Moment bounds for ions of spin 1/2 and 3/2 joined by a ligand at 150°

The cluster has six orbitals and eight electrons, with model parameters in eV:
- ion A: orbital d₁ at ε = 1; U = 4
- ligand L: orbitals x and y at ε = −8; U = 4, J = 0.8
- ion B: orbitals d₁, d₂ and d₃ at ε = −4.6; U = 4, J = 0.6
Each atom has Σ εᵢnᵢ + U Σ nᵢ↑nᵢ↓, plus Kanamori's (U − 5J/2)nᵢnⱼ − 2J Sᵢ·Sⱼ + J(c†ᵢ↑c†ᵢ↓cⱼ↓cⱼ↑ + h.c.) for each pair of its orbitals. The hopping −t Σσ (c†ᵢσ cⱼσ + h.c.) has t = 0.77 for A(d₁)–L(x); t = −0.77 for B(d₁)–L(x); t = 0.21 for A(d₁)–L(y) and B(d₁)–L(y).

E(S) is this finite model's lowest energy with total spin S, measured from −22.2 eV, the rounded minimum without hopping. Do high-degree operators on single atoms or bilinears between atoms give the better lower bound?

Bounds are rounded outwards (lower ones down, upper ones up). Gaps and percentages come from the printed numbers, and those marked ≤ are rounded up.

Writing n(s) for n electrons with spin s, the interacting atoms have these lowest energies at and near their fillings:
- A: 0(0) at 0; 1(1/2) at 1; 2(0) at 6
- L: 2(0) at −12.8; 2(1) at −14.4; 3(1/2) at −16; 4(0) at −16
- B: 2(0) at −5.8; 2(1) at −7; 3(1/2) at −5.4; 3(3/2) at −7.2; 4(0) at −1; 4(1) at −2.2

Without hopping, a lowest state has 1(1/2) on A, 4(0) on L and 3(3/2) on B, at 1 − 16 − 7.2. With it, numerical eigenvectors give E(0) ≤ 1.4743, E(1) ≤ −0.25475 and E(2) ≤ −0.24424. For certified lower bounds we minimize ⟨H⟩ over symmetric moments that make ⟨X†Y⟩ positive semidefinite for X and Y in one list for the whole cluster, in a state annihilated by Σnᵢ − 8, by the total Sᶻ − S and S⁺, and by operators that lead to an impossible sector. The list always has 1, c, c† and the bilinears within each atom.

One route adds the bilinears between atoms, which gives the D, Q and G conditions. The other makes each interacting atom's density matrix positive, and adds the spin-½ parts of its cubic operators c†cc and quintic ones c†c†ccc, with adjoints, in which just one orbital, a hopping one, appears an odd number of times. For example, with L's orbitals numbered in order, the commutator of c₁↑ with that atom's energy is −8c₁↑ + 4n₁↓c₁↑ + 1.6n₂↑c₁↑ + 2.4n₂↓c₁↑ − 0.8S⁻₂c₁↓ + 0.8c†₁↓c₂↓c₂↑. Spin dressing adds Sᶻc↑ + S⁻c↓, with an ion's spin and another atom's hopping electron.

constraints | moments for each S | seconds | E(1) ≥ | E(2) ≥ | gap/|E(1)|
atomic density matrices | 165, 165 | 0.6 | −0.377 | −0.24445 | 48%
those + cubic | 315, 315 | 1.3 | −0.2593 | −0.24425 | 1.8%
those + cubic + quintic | 827, 827 | 8.5 | −0.2590 | −0.24425 | 1.7%
DQG | 278, 278 | 0.4 | −0.25477 | −0.24425 | ≤0.01%
DQG + atomic density matrices | 323, 323 | 0.9 | −0.25477 | −0.24425 | ≤0.01%
both routes | 923, 923 | 8.6 | −0.25476 | −0.24425 | ≤0.01%
both + spin dressing | 1227, 1227 | 24 | −0.25476 | −0.24425 | ≤0.01%

For the triplet, which hopping takes down to −0.255 eV, DQG ends within 0.02 meV, while the atomic route leaves 4.25 meV. The trial states put the quintet 10.51 meV above the triplet, and the table proves at least 10.5 meV. These are some uncertified optimal moments for S = 1, each rounded on its own, where a hop is Σσ (c†c + h.c.).

mean of | first row | with cubic | DQG | last row | trial state, symmetrized
electrons in A(d₁) | 1.000 | 1.019 | 1.024 | 1.024 | 1.024
electrons in L(x) | 1.925 | 1.951 | 1.954 | 1.954 | 1.954
electrons in L(y) | 1.999 | 1.997 | 1.997 | 1.997 | 1.997
electrons in B(d₁) | 1.000 | 1.028 | 1.025 | 1.025 | 1.025
electrons in B(d₂) | 1.038 | 1.002 | 1.000 | 1.000 | 1.000
spin squared on A | 0.750 | 0.734 | 0.731 | 0.731 | 0.731
spin squared on B | 3.600 | 3.689 | 3.704 | 3.704 | 3.704
hop A(d₁)–L(x) | 0.492 | 0.324 | 0.311 | 0.311 | 0.311
hop A(d₁)–L(y) | 0.034 | 0.076 | 0.074 | 0.074 | 0.074
hop L(x)–B(d₁) | −0.486 | −0.318 | −0.310 | −0.310 | −0.310
hop L(y)–B(d₁) | 0.032 | 0.074 | 0.073 | 0.073 | 0.073
spin product of A and B | −1.152 | −1.201 | −1.206 | −1.206 | −1.206

Scaling every hopping changes the comparison as follows, leaving out S = 2 (within 1 meV throughout).

S | factor | E(S) ≤ | with cubic | gap | DQG | gap
1 | 0.25 | −0.015925 | −0.015947 | 0.14% | −0.015926 | ≤0.01%
1 | 0.5 | −0.063701 | −0.06402 | 0.50% | −0.063703 | ≤0.01%
1 | 2 | −1.01569 | −1.0646 | 4.8% | −1.01570 | ≤0.01%
1 | 4 | −3.85197 | −4.008 | 4.1% | −3.85198 | ≤0.01%